A particle in a floor plan of 14 rectangles

· · · A · ·
· · B C D ·
· E F G H I
J K · · L ·
M · · · · ·
N · · · · ·

The columns are 4, 2, 2, 3, 4 and 2 wide, and the rows, from the top, 4, 4, 1, 1, 4 and 2 high. Bound the lowest eigenvalue λ of the continuum −∇² in the lettered region, with ψ = 0 on its walls. Where is the coarse lower bound's slack?

Bounds are rounded outwards (lower ones down, upper ones up). Gaps come from the printed bounds.

Enlarging the region lowers λ, so the enclosing 17×16 box gives λ ≥ π²(1/289 + 1/256) ≥ 0.07270. Rounding it into a disc of the same area 95 also lowers it (Faber–Krahn), so λ ≥ 2.4048²π/95 ≥ 0.1912. Along a wall-to-wall chord of length ℓ, the kinetic energy is at least π²/ℓ² per unit probability. Summed over the axis-parallel chords through a point, 1/ℓ² is 1/169 + 1/81 = 250/13689 in G; 1/81 + 1/81 = 2/81 in C; 1/169 + 1/36 = 205/6084 in H; 1/81 + 1/36 = 13/324 in D; 1/169 + 1/25 = 194/4225 in F; 1/49 + 1/36 = 85/1764 in J; and no less in A, B, E, I, K, L, M and N. So λ ≥ 250π²/13689 ≥ 0.1802.

The inscribed 9×5 rectangle BCDFGH gives λ ≤ 106π²/2025 ≤ 0.5167. A better trial state mixes the normalized ground states of three rectangles, each extended by zero: u₁ on BCDFGH (9×5, level 0.5167), u₂ on DHL (4×6, level 0.8911) and u₃ on ACG (3×9, level 1.219). Where they overlap, (∫uᵢuⱼ, ∫∇uᵢ·∇uⱼ) is (0.495, 0.197) for u₁u₂; (0.454, 0.111) for u₁u₃. These are rounded to the safe side, and ψ = 10u₁ + u₂ + 2u₃ has ∫ψ² ≥ 133.06 and ∫|∇ψ|² ≤ 65.8171, so λ ≤ 0.4947.

Hersch's method gives each shared edge its own number p, and adds p∫ψ² over that edge to the energy on one side and −p∫ψ² on the other, which changes nothing in total. Each rectangle then separates into intervals with these Robin coefficients at their ends (∞ at walls), and λ is at least the lowest rectangle's level. The table gives each interval's two coefficients and its ground state, with rounded constants and coordinates measured within the rectangle, and adds up the exact levels, each rounded down.

rectangle | x ends: ground state | y ends: ground state | level ≥
A | (∞, ∞): sin(πx/3) | (−0.83, ∞): sinh(0.828(4−y)) | 1.096 − 0.686 = 0.410
B | (∞, −0.49): sin(0.122x) | (0.94, ∞): sin(0.637(4−y)) | 0.014 + 0.405 = 0.419
C | (0.49, 0.1): cos(0.386x − 0.90) | (0.81, 0.83): sin(0.508(4−y) + 0.55) | 0.148 + 0.258 = 0.406
D | (−0.1, ∞): sin(0.316(4−x)) | (0.42, ∞): sin(0.555(4−y)) | 0.099 + 0.307 = 0.406
E | (∞, −2.04): sinh(2.04x) | (1.36, ∞): sin(2.14(1−y)) | −4.157 + 4.568 = 0.411
F | (2.04, −0.19): sin(0.482x + 0.23) | (∞, −0.94): sin(0.422y) | 0.231 + 0.177 = 0.408
G | (0.19, −0.35): cosh(0.375x + 0.56) | (∞, −0.81): sin(0.741y) | −0.141 + 0.548 = 0.407
H | (0.35, 3.07): sin(0.504(4−x) + 0.16) | (1.06, −0.42): sin(0.400y + 0.36) | 0.253 + 0.160 = 0.413
I | (−3.07, ∞): sinh(3.07(2−x)) | (∞, ∞): sin(πy) | −9.425 + 9.869 = 0.444
J | (∞, −1.7): sinh(1.70x) | (0.46, ∞): sin(1.82(1−y)) | −2.890 + 3.307 = 0.417
K | (1.7, ∞): sin(1.25(2−x)) | (∞, −1.36): sinh(1.08y) | 1.570 − 1.161 = 0.409
L | (∞, ∞): sin(πx/4) | (∞, −1.06): sinh(0.427y) | 0.616 − 0.183 = 0.433
M | (∞, ∞): sin(πx/4) | (0.63, −0.46): sinh(0.456y + 0.92) | 0.616 − 0.209 = 0.407
N | (∞, ∞): sin(πx/4) | (∞, −0.63): sinh(0.453y) | 0.616 − 0.206 = 0.410

Hence λ ≥ 0.406, set by C and D. Subdividing tightens this. Each row below uses the optimal p on its grid for the lower bound, and Rayleigh–Ritz with piecewise biquadratic functions for the upper one. Graded parts grow as 1:3:5:… from both ends.

parts per side | numbers p | functions | lower | upper | gap/upper | time
1 | 15 | 31 | 0.408 | 0.451 | 9.5% | 9 ms
2 equal | 86 | 173 | 0.418 | 0.444 | 5.9% | 30 ms
4 equal | 396 | 793 | 0.428 | 0.441 | 2.9% | 60 ms
8 equal | 1688 | 3377 | 0.4339 | 0.4397 | 1.3% | 0.2 s
8 graded | 1688 | 3377 | 0.4365 | 0.4391 | 0.59% | 0.2 s
16 graded | 6960 | 13921 | 0.43825 | 0.43899 | 0.17% | 0.9 s

The certificate's 0.406 closes 87% of the gap between Faber–Krahn's 0.1912 and the upper bound 0.43899.

With undivided rectangles, the best p makes all 14 levels equal, and their Lagrange multipliers act as probabilities. On the best trial state the 14 inequalities have a total slack of 0.43899 − 0.408 ≈ 0.031. The shares, uncertified, are:

rectangle | multiplier | trial probability | slack
C | 50.8% | 50.9% | 54.3%
D | 33.1% | 35.0% | 14.7%
B | 5.3% | 5.3% | 3.2%
H | 5.2% | 4.3% | 15.7%
G | 1.8% | 2.2% | 2.7%
A | 2.9% | 1.6% | 4.3%
L | 0.7% | 0.5% | 3.9%
F | 0.2% | 0.2% | 1.0%
the other six together | <0.1% | <0.1% | 0.2%